The spectral gap from a supersymmetric partner

(a) On the line let W = 3x³/2 + 3x/2 and H₋ = −d²/dx² + W² − W′. Its gap Δ is the slowest relaxation rate of the diffusion dX = −2W(X)dt + √2·dB. Bound Δ.
(b) As in (a), with W = 2x³ + 3x/2.

Bounds are rounded outwards (lower ones down, upper ones up). Percentages come from the rounded numbers as printed.

(a) With Q = d/dx + W, H₋ = Q†Q annihilates the normalizable exp(−∫W). QQ† has the same spectrum without that zero, so Δ is the lowest level of H = QQ† = −d²/dx² + V, with V = W² + W′. V and its ground state are even, so only x > 0 is written. For x > 0, V = 9x⁶/4 + 9x⁴/2 + 27x²/4 + 3/2.

As H = H₋ + 2W′ and
  2W′ − 3 = 9x² ≥ 0
the Bakry–Émery bound is Δ ≥ 3.

For real w(x), integrating ‖ψ′ + wψ‖² by parts gives H = A†A + U, with A = d/dx + w and U = V + w′ − w² (w(0) = 0 leaves no boundary term). As A†A ≥ 0, Δ ≥ inf U, and a number lies under U if the difference can be written with no negative term.

With w = ax, U = 9x⁶/4 + 9x⁴/2 + (27/4 − a²)x² + a + 3/2, and inf U is largest near a = 2.91. For w = 3x,
  w′ = 3 and w² = 9x²
  U = 9x⁶/4 + 9x⁴/2 − 9x²/4 + 9/2
  U − 135/32 = 9x⁶/4 + 9x⁴/2 − 9x²/4 + 9/32 = (9/2)(x² − 1/4)² + 9x⁶/4 ≥ 0
so Δ ≥ 135/32 > 4.21.

No orthogonality is needed for an upper bound on the partner. The state ψ = e^(−ax²/2) has ⟨xⁿ⁺²⟩/⟨xⁿ⟩ = (n + 1)/(2a), and kinetic energy a/2. So ⟨H⟩ = a/2 + 135/(32a³) + 27/(8a²) + 27/(8a) + 3/2, which has a minimum near a = 3.55, and a = 7/2 gives Δ ≤ 7/4 + 135/1372 + 27/98 + 27/28 + 3/2 = 6295/1372 < 4.59.

So 4.21 ≤ Δ ≤ 4.59, a gap of 8.3% of Δ itself. Numerically (uncertified) Δ ≈ 4.568. On the same scale the lower bounds 3.00 and 4.21 miss it by 34% and 7.8%, and the upper by 0.48%.

(b) For x > 0, V = 4x⁶ + 6x⁴ + 33x²/4 + 3/2.

As H = H₋ + 2W′ and
  2W′ − 3 = 12x² ≥ 0
the Bakry–Émery bound is Δ ≥ 3.

With w = ax, U = 4x⁶ + 6x⁴ + (33/4 − a²)x² + a + 3/2, and inf U is largest near a = 3.22. For w = 10x/3,
  w′ = 10/3 and w² = 100x²/9
  U = 4x⁶ + 6x⁴ − 103x²/36 + 29/6
  U − 9/2 = 4x⁶ + 6x⁴ − 103x²/36 + 1/3 = 4x²(x² − 1/4)² + 8(x² − 7/36)² + 5/162 ≥ 0
so Δ ≥ 9/2 = 4.5.

With w = bx³ + ax, U = (4 − b²)x⁶ + (6 − 2ab)x⁴ + (−a² + 3b + 33/4)x² + a + 3/2, and inf U is largest near a = 3.38 and b = 1.19. For w = 6x³/5 + 169x/50,
  w′ = 18x²/5 + 169/50 and w² = 36x⁶/25 + 1014x⁴/125 + 28561x²/2500
  U = 64x⁶/25 − 264x⁴/125 + 266x²/625 + 122/25
  U − 39/8 = 64x⁶/25 − 264x⁴/125 + 266x²/625 + 1/200 = (64/25)x²(x² − 5/12)² + (8/375)(x² − 53/120)² + 283/337500 ≥ 0
so Δ ≥ 39/8 = 4.875.

The state ψ = e^(−ax²/2) has ⟨xⁿ⁺²⟩/⟨xⁿ⟩ = (n + 1)/(2a), and kinetic energy a/2. So ⟨H⟩ = a/2 + 15/(2a³) + 9/(2a²) + 33/(8a) + 3/2, which has a minimum near a = 3.96, and a = 4 gives Δ ≤ 2 + 15/128 + 9/32 + 33/32 + 3/2 = 631/128 < 4.930.

So 4.875 ≤ Δ ≤ 4.930, a gap of 1.1% of Δ itself. Numerically (uncertified) Δ ≈ 4.9048. On the same scale the lower bounds 3.000, 4.500 and 4.875 miss it by 39%, 8.3% and 0.61%, and the upper by 0.51%.